The first gap of a non-separable three-dimensional optical lattice, without searching the zone

An atom in the infinite continuum has H = −(∂x² + ∂y² + ∂z²) + V, of period 2π in each coordinate, with

V = −0.6 C₁ − 0.4 C₂ − 0.4 C₃ − 0.2 C₄ − 0.2 C₅ + 0.2 C₆ − 0.05 C₇
C₁ = cos x
C₂ = cos y
C₃ = cos z
C₄ = cos y cos z
C₅ = cos 2x cos y
C₆ = cos 2x cos 2y
C₇ = cos x cos y cos 2z

All quantities are dimensionless, and Eₙ(k) is the nth Bloch level. Bound Δ = min E₂(k) − max E₁(k).

Bounds are rounded outwards (lower ones down, upper ones up). Percentages and bounds on Δ come from the printed numbers.

First compare with separable potentials. For factors in [−1, 1], a product falls short of 1 by at most the sum of their shortfalls, and is at most the mean of their squares. Both bounds are exact at the origin:

−1 + cos y + cos z ≤ C₄ ≤ 1/2 + (1/4) cos 2y + (1/4) cos 2z
−1 + cos 2x + cos y ≤ C₅ ≤ 1/2 + (1/4) cos 4x + (1/4) cos 2y
−1 + cos 2x + cos 2y ≤ C₆ ≤ 1/2 + (1/4) cos 4x + (1/4) cos 4y
−2 + cos x + cos y + cos 2z ≤ C₇ ≤ 1/2 + (1/6) cos 2x + (1/6) cos 2y + (1/6) cos 4z
V ≥ V₋ = −0.425 − 0.6 cos x + (23/120) cos 2x − 0.05 cos 4x − 0.4 cos y + (11/120) cos 2y − 0.4 cos z − 0.05 cos 2z − (1/120) cos 4z
V ≤ V₊ = 0.6 − 0.65 cos x − 0.2 cos 2x + 0.05 cos 4x − 0.85 cos y + 0.05 cos 4y − 0.6 cos z − 0.05 cos 2z

Their bands are sums of one-dimensional bands, whose edges are periodic or antiperiodic levels. Leaving out the constants:

axis | V₋: band 1 starts above | V₋: band 2 starts above | V₊: band 1 ends below
x | −0.146 | 0.461 | −0.153
y | −0.072 | 0.416 | −0.248
z | −0.078 | 0.432 | −0.095

So E₁ ≤ 0.6 − 0.153 − 0.248 − 0.095 = 0.104 and, exciting along y, E₂ ≥ −0.425 − 0.146 + 0.416 − 0.078 = −0.233. These bounds overlap, so they don't decide whether there is a gap.

Next put walls at x, y, z = ±π. Every Bloch state is allowed by free (Neumann) walls, and every state within hard (Dirichlet) walls obeys any Bloch condition. So at all k, E₂ is at least the second free level N₂, and E₁ at most the first hard level D₁. The box's states separate by parity. Term by term V ≥ −(0.6×1 + 0.4×1 + 0.4×1 + 0.2×1 + 0.2×1 + 0.2×1 + 0.05×1) = −2.05, and subdividing the cell proves V ≥ v = −1.66.

The factor cosⁿ(x/2) vanishes on the walls, and has ⟨−∂x²⟩ = n²/(8n − 4) and ⟨cos hx⟩ = n!²/[(n − h)!(n + h)!]. The product with n = 2, 2 and 2 has kinetic energy 1/3 + 1/3 + 1/3, and ⟨C₁⟩ = 2/3, ⟨C₂⟩ = 2/3, ⟨C₃⟩ = 2/3, ⟨C₄⟩ = 4/9, ⟨C₅⟩ = 1/9, ⟨C₆⟩ = 1/36 and ⟨C₇⟩ = 2/27. So D₁ ≤ −0.042.

N₂ is the least of the second all-even free level and the other parities' lowest ones.

In large bases of sines and cosines, Ritz's method and a Schur complement, with V ≥ −1.66 on the omitted functions, give:

walls | first function | its energy | lowest level | second level
free | 1 | 0 | [−0.350, −0.349] | [0.764, 0.765]
free | sin(z/2) | 0.45 | [0.21095, 0.21096] | –
free | sin(y/2) | 0.45 | [0.217, 0.218] | –
free | sin(x/2) | 0.55 | [0.325, 0.326] | –
free | sin(y/2) sin(z/2) | 0.85 | [0.665, 0.666] | –
free | sin(x/2) sin(z/2) | 1 | [0.878, 0.879] | –
free | sin(x/2) sin(y/2) | 1 | [0.860, 0.861] | –
free | sin(x/2) sin(y/2) sin(z/2) | 1.4 | [1.306, 1.307] | –
hard | cos(x/2) cos(y/2) cos(z/2) | 0 | [−0.11369, −0.11368] | –

So N₂ ≥ 0.21095, from the sin(z/2) level, D₁ ≤ −0.11368, and Δ ≥ 0.32463. Conversely, E₂ ≤ 0.21096 at k = (0, 0, 1/2) and E₁ ≥ −0.11369 at (1/2, 1/2, 1/2), so Δ ≤ 0.32465. Reflected in the walls, a box's states are Bloch states, and here the walls lose nothing within the precision. Smaller bases, with at least one function for each level, fall short of that upper bound on Δ as follows.

kinetic energy up to | free functions | N₂ ≥ | D₁ ≤ | Δ ≥ | relative shortfall | time
1 | 11 | −0.63 | 0.01 | −0.64 | 297% | 34 ms
2.5 | 35 | 0.19 | 0.01 | 0.18 | 45% | 91 ms
5 | 78 | 0.2093 | −0.1114 | 0.3207 | 1.2% | 42 ms
10 | 184 | 0.21092 | −0.11349 | 0.32441 | 0.074% | 50 ms
20 | 471 | 0.21095 | −0.11368 | 0.32463 | 0.0062% | 88 ms

Moving one pair of walls to 0 and 2π gives N₂ ≥ −0.283 and D₁ ≤ 0.506 for x; N₂ ≥ −0.262 and D₁ ≤ 0.415 for y; N₂ ≥ −0.26 and D₁ ≤ 0.401 for z. Each of these fails to separate the bands.